Which solvable potential comes closest to a Green–Sellin–Zachor potential?

In the continuum in three dimensions, H = −½∇² + V(r) in atomic units, with V(r) = −(1 + 30/(1 + 0.5(e^(2r) − 1)))/r. With n radial nodes, bound the levels (n = 0, ℓ = 0), (n = 0, ℓ = 1), (n = 0, ℓ = 2) and (n = 1, ℓ = 1) by pointwise comparison with solvable potentials. Errors, in brackets, are relative to the binding energy.

Bounds are rounded outwards (lower ones down, upper ones up). Errors and the gap come from the printed numbers.

Let U be V plus the centrifugal term. If U − W ≥ c everywhere, min–max puts each level above c plus W's level, and U − W ≤ c puts it below. Each c is proved in interval arithmetic, for rounded parameters. Only some of the forms tried are listed. On each side the last is the best, leaving aside any that barely improves on a simpler one or whose fitted range far exceeds the state's radius. Errors are measured from the middle of the node count's interval.

For n = 0, ℓ = 0, U = −(1 + 30/(1 + 0.5(e^(2r) − 1)))/r, and a validated node count gives −450.5312 < E < −450.5311.
- The Coulomb form, W = ½[s(s − 1)/r² − b/r], has the level ½[−b²/(2n + 2s)²]. With s = 1 and b = 62: W = −31/r and U − W ≥ 0, tightest at r = ∞. Adding ½[−(62/2)²] ≈ −480.5 gives E ≥ −481 (6.8%).
- Kratzer, with s = 0.98 and b = 59.8: W = −0.0098/r² − 29.9/r and U − W ≥ −0.9, tightest at r ≈ 0.018 and ∞. Adding ½[−(59.8/1.96)²] ≈ −465.4 gives E ≥ −467 (3.7%).
- The Eckart form, W = ½[s(s − 1)α²/sinh²(αr) − bα coth(αr)], has the level ½[−b²/(2n + 2s)² − α²(n + s)²] if b > 2α(n + s)². With α = 0.99, s = 1 and b = 62: W = −30.69 coth(0.99r) and U − W ≥ 30, tightest at r = 0. Adding ½[−(62/2)² − 0.99²] ≈ −480.9901 gives E ≥ −451.00 (0.10%).
- The oscillator form, W = ½[s(s − 1)/r² + b²r²], has the level ½[b(4n + 2s + 1)]. With s = 1 and b = 278: W = 38642r² and U − W ≤ −600.5, tightest at r ≈ 0.074. Adding ½[278·3] ≈ 417.0 gives E ≤ −183 (59%).
- Coulomb, with s = 1 and b = 62: W = −31/r and U − W ≤ 30, tightest at r = 0. Adding ½[−(62/2)²] ≈ −480.5000 gives E ≤ −450.500 (0.0069%).
- From above, the search found no gain from moving s away from 1 in the Coulomb and oscillator forms.
The gap is 0.11%. This is how far the two best curves lie from U:
r | 0.0091 | 0.021 | 0.043 | 0.076 | 0.12
probability inside r | 2% | 14% | 50% | 85% | 98%
Eckart, below | 0.091 | 0.208 | 0.417 | 0.712 | 1.071
Coulomb, above | 0.001 | 0.004 | 0.018 | 0.058 | 0.143

For n = 0, ℓ = 1, U = −(1 + 30/(1 + 0.5(e^(2r) − 1)))/r + 1/r², and a validated node count gives −90.432 < E < −90.431.
- Kratzer, with s = 1.81 and b = 50.7: W = 0.73305/r² − 25.35/r and U − W ≥ 0, tightest at r ≈ 0.095 and ∞. Adding ½[−(50.7/3.62)²] ≈ −98.08 gives E ≥ −98.1 (8.5%).
- Eckart, with α = 1.1, s = 2 and b = 62.3: W = 1.21/sinh²(1.1r) − 34.265 coth(1.1r) and U − W ≥ 33.014, tightest at r ≈ 0.12. Adding ½[−(62.3/4)² − 2.2²] ≈ −123.710 gives E ≥ −90.70 (0.30%).
- Oscillator, with s = 2 and b = 60.9: W = 1/r² + 1854.405r² and U − W ≤ −199.53, tightest at r ≈ 0.20. Adding ½[60.9·5] ≈ 152.25 gives E ≤ −47.2 (48%).
- Coulomb, with s = 2 and b = 61.9: W = 1/r² − 30.95/r and U − W ≤ 29.449, tightest at r ≈ 0.14. Adding ½[−(61.9/4)²] ≈ −119.738 gives E ≤ −90.28 (0.17%).

For n = 0, ℓ = 2, U = −(1 + 30/(1 + 0.5(e^(2r) − 1)))/r + 3/r², and a validated node count gives −24.6340 < E < −24.6339.
- Eckart, with α = 1.2, s = 3 and b = 63.6: W = 4.32/sinh²(1.2r) − 38.16 coth(1.2r) and U − W ≥ 37.741, tightest at r ≈ 0.30. Adding ½[−(63.6/6)² − 3.6²] ≈ −62.660 gives E ≥ −24.92 (1.2%).
- Coulomb, with s = 3 and b = 61: W = 3/r² − 30.5/r and U − W ≤ 27.465, tightest at r ≈ 0.30. Adding ½[−(61/6)²] ≈ −51.681 gives E ≤ −24.21 (1.7%).
- Eckart, with α = 1, s = 3.02 and b = 63.5: W = 3.0502/sinh²(r) − 31.75 coth(r) and U − W ≤ 35.2325, tightest at r ≈ 0.37. Adding ½[−(63.5/6.04)² − 3.02²] ≈ −59.8244 gives E ≤ −24.591 (0.17%).

For n = 1, ℓ = 1, U = −(1 + 30/(1 + 0.5(e^(2r) − 1)))/r + 1/r², and a validated node count gives −25.126 < E < −25.125.
- Eckart, with α = 1.1, s = 2 and b = 62.7: W = 1.21/sinh²(1.1r) − 34.485 coth(1.1r) and U − W ≥ 34.276, tightest at r ≈ 0.20 and 3.4. Adding ½[−(62.7/6)² − 3.3²] ≈ −60.0463 gives E ≥ −25.78 (2.6%).
- Coulomb, with s = 2 and b = 61: W = 1/r² − 30.5/r and U − W ≤ 27.465, tightest at r ≈ 0.30. Adding ½[−(61/6)²] ≈ −51.681 gives E ≤ −24.21 (3.6%).
- Eckart, with α = 0.94, s = 2.01 and b = 62.7: W = 0.89689818/sinh²(0.94r) − 29.469 coth(0.94r) and U − W ≤ 33.229, tightest at r ≈ 0.42. Adding ½[−(62.7/6.02)² − 2.8294²] ≈ −58.242 gives E ≤ −25.01 (0.46%).

By these comparisons, the step from (n = 1, ℓ = 1) up to (n = 0, ℓ = 2) is between 0.09 and 1.2, which proves their order.